Is there a gap in a qutrit chain with the moves 01 ↔ 10 and 02 ↔ 20?

Each site of an infinite chain has the states |0⟩, |1⟩, |2⟩, and H = Σhᵢ, where hᵢ acts on 2 consecutive sites as P₁ + P₂ + P₃, with orthogonal projectors on
P₁: 2|01⟩ − 3|10⟩
P₂: 2|02⟩ − 3|20⟩
P₃: |22⟩
Bound Δ, the infimum of the positive spectrum over all finite defects and domain walls between zero-energy states.

All bounds are rounded outwards (lower ones down, upper ones up). The percentage after “at least” comes from the printed bounds, and is rounded down.

The moves conserve the counts N(1) and N(2). Up to period 3, the repeating patterns on which no term acts are 0, 1, 12 and 112.

Upper bounds. H maps a finite defect in such patterns only to other shapes and positions of it, and any positive level among these is at least Δ (z is the Bloch phase per step, tried at ±1). A search of hundreds of defects for low levels gave this example:
- …000 1 000… only hops, in steps of 1. On it 13H = 13 − 6z − 6z⁻¹. At z = 1 this is 1/13.

On 3 sites, h₁+h₂ splits the strings on which it acts into connected classes:
001 010 100 (and 4 more with this spectrum): [[4,−6,0], [−6,13,−6], [0,−6,9]]/13, eigenvalues 0, 7/13, 19/13
022 202 220: [[17,−6,0], [−6,13,−6], [0,−6,22]]/13, eigenvalues 7/13, 19/13, 2
122 (and 1 more with this spectrum): 1
222: 2

Lower bounds. Let εₘ be the least nonzero level of m consecutive terms with open ends. Terms more than 1 apart commute, so their products are ≥ 0, and ‖h‖ ≤ 1. Squaring the block and adding its translates, as Knabe did, then gives Δ ≥ (mεₘ − 1)/(m − 1). A semidefinite program also finds a γ for which H² − γH splits into positive m-term pieces and positive distant products, so Δ ≥ γ.
m | largest matrix | εₘ ≥ | in the class of | Knabe | unknowns in the program | γ | seconds
2 | 3 | 7/13 | 001 | 1/13 | 3 | 1/13 | 0.04
3 | 6 | 0.3472 | 0001 | 0.0208 | – | not run | 0.01
4 | 10 | 0.2532 | 00001 | 0.00426 | – | not run | 0.02
5 | 20 | 0.2005 | 000001 | 0.000625 | – | not run | 0.05
6 | 35 | 0.1683 | 0000001 | 0.00196 | – | not run | 0.1
7 | 70 | 0.1471 | 00000001 | 0.00495 | – | not run | 0.4

A short certificate, checked exactly, is M = {h₁,h₂} + ΣᵢΣ_P aᵢ(P) Pᵢ ≥ 0, where h = ΣP:
projector | a₁, a₂ | 1 − Σa
P₁, P₂ | 6/13, 6/13 | 1/13
P₃ | 1/3, 23/39 | 1/13
The anticommutators have total weight 1 at distance 1, as in H², and farther terms commute and have products ≥ 0. So the translates of M add up to at most H² − (1/13)H, and Δ ≥ 1/13. On each class of connected states on which a term acts, M is
001 010 100 (and 4 more with this spectrum): [[24,−60,36], [−60,150,−90], [36,−90,54]]/169, eigenvalues 0 (×2), 228/169
022 202 220: [[683,−414,108], [−414,450,−504], [108,−504,1033]]/507, eigenvalues 0.0130, 1.39, 2.87
122: 23/39
221: 1/3
222: 38/13

The certificate meets the defect's level, so Δ = 1/13 exactly. The level ε₇ exceeds Δ by at least 91%.